Where are the electrons of Au⁵⁷⁺?

Au⁵⁷⁺ (titanium-like gold) has 22 electrons and a fixed nucleus, with H = Σᵢ(−½∇ᵢ² − 79/rᵢ) + W (continuum, nonrelativistic, atomic units), where W sums 1/rᵢⱼ over 231 pairs. Let n count the electrons within R of the nucleus. Bound ⟨n⟩ in an exact ground state, of energy E, for R = 0.026, 0.098 and 0.27 bohr.

Bounds are rounded outwards (lower ones down, upper ones up). The gap and percentages come from the printed numbers.

The Hartree–Fock determinant [Ar] 3d⁴ ⁵D gives E ≤ −14772. So for any number t, a lower bound L on H + tn gives, in the ground state, t⟨n⟩ ≥ L − E ≥ L + 14772. Smearing the 22 electrons to Gaussians of width s lowers their repulsion, and their difference from a screening charge (charges q shaped like exp(−r²/a²)) has a positive Coulomb energy. Dropping that square gives Onsager's inequality W ≥ Σᵢu(rᵢ) − D, with u(r) = maxₛ[Σq erf(r/√(a² + s²))/r − 1/(√(2π)s)] and D = ΣΣqq′/√(π(a² + a′²)). That leaves independent electrons, whose lowest levels we add up. At t = 0, (q, a) = (1.6, 0.018), (5.2, 0.049), (7.1, 0.11), (8.1, 0.19) gives D ≤ 1852.70 (the unrounded sum of self-energies near 56.7, 220, 183, 138 and cross terms near 180, 115, 76.6, 346, 242, 296). At a few radii, with one term for each Gaussian and the smeared electron's self-energy last, adding the terms as rounded:

r | best s | u(r) | screened charge 79 − ru
0.01 | 0.013 | 76 + 114 + 72 + 48 − 31 = 279 | 76.2
0.02 | 0.015 | 62 + 109 + 71 + 48 − 27 = 263 | 73.7
0.05 | 0.025 | 31.3 + 83.3 + 66.6 + 46.6 − 16.0 = 211.8 | 68.4
0.1 | 0.042 | 16.0 + 50.5 + 54.7 + 43.1 − 9.5 = 154.8 | 63.5
0.2 | 0.078 | 8.0 + 25.9 + 34.2 + 33.7 − 5.1 = 96.7 | 59.7
0.5 | 0.23 | 3.19 + 10.37 + 14.12 + 15.91 − 1.73 = 41.86 | 58.1

Lower bounds on the filled levels of −½∇² − 79/r + u are 1s² −2856.37, 2s² −598.17, 2p⁶ −583.51, 3s² −232.93, 3p⁶ −226.60, 3d⁴ −215.56, so E ≥ −13097.84 − 1852.70 ≥ −14951. That gap, 179 or 1.2% of the upper bound's size, gets divided by t, so t can't be small, while a large t distorts the atom.

The term tn is a barrier of radius R for t > 0, which bounds the count from below, and a well for t < 0, which bounds it from above. The screening is refitted each time. The table has the best t tried from a round series, and, if that gives information, a smaller and a larger one (or two smaller ones for the well at R = 0.27, where the deepest tried was best).

R | t | L | count
0.026 | 500 | −13970 | ≥ 1.6
0.026 | 1000 | −13067 | ≥ 1.7
0.026 | 2000 | −11566 | ≥ 1.6
0.026 | −500 | −16018 | ≤ 2.5
0.026 | −1000 | −17184 | ≤ 2.5
0.026 | −2000 | −19915 | ≤ 2.6
0.098 | 100 | −13974 | ≥ 7.9
0.098 | 200 | −13055 | ≥ 8.5
0.098 | 500 | −10983 | ≥ 7.5
0.098 | −70 | −15671 | ≤ 12.9
0.098 | −150 | −16573 | ≤ 12.1
0.098 | −300 | −18547 | ≤ 12.6
0.27 | 50 | −13918 | ≥ 17.0
0.27 | 100 | −12956 | ≥ 18.1
0.27 | 200 | −11541 | ≥ 16.1
0.27 | −200 | −19253 | ≤ 22.5 (no information)
0.27 | −500 | −25804 | ≤ 22.1 (no information)
0.27 | −1000 | −36770 | ≤ 21.998

For the barrier of height 100 and radius 0.27, (q, a) = (1.6, 0.018), (5.3, 0.05), (5.9, 0.11), (9.2, 0.25) gives D ≤ 1616.14 and, per electron, the lower bounds 1s² −2774.54, 2s² −512.25, 2p⁶ −498.51, 3s² −161.13, 3p⁶ −152.13, 3d⁴ −134.96, so H + tn ≥ −11339.52 − 1616.14 ≥ −12956. Hence ⟨n⟩ ≥ (−12956 + 14772)/100 ≥ 18.1. Keeping the screening of t = 0 would give only 17.9.

For the well of depth 1000 and radius 0.27, (q, a) = (1.6, 0.018), (5.3, 0.048), (5.6, 0.11), (9.5, 0.15) gives D ≤ 1997.37 and, per electron, the lower bounds 1s² −3844.60, 2s² −1590.13, 2p⁶ −1574.75, 3s² −1206.94, 3p⁶ −1205.20, 3d⁴ −1202.21, so H + tn ≥ −34771.88 − 1997.37 ≥ −36770. Hence ⟨n⟩ ≤ (−36770 + 14772)/(−1000) ≤ 21.998.

Taking the best rows, and that the count lies between 0 and 22:

R | subshells with ⟨r⟩ < R | determinant's count | certified count | enclosed charge 79 − ⟨n⟩
0.026 | 1s | 2.0 | 1.7 to 2.5 | 76.5 to 77.3
0.098 | 1s 2s 2p | 10.0 | 8.5 to 12.1 | 66.9 to 70.5
0.27 | 1s 2s 2p 3s 3p 3d | 21.0 | 18.1 to 21.998 | 57.002 to 60.9

The intervals span 40%, 36% and 19% of the determinant's counts. On average at most 3.9 electrons lie beyond 0.27 bohr, and at least 0.002 do.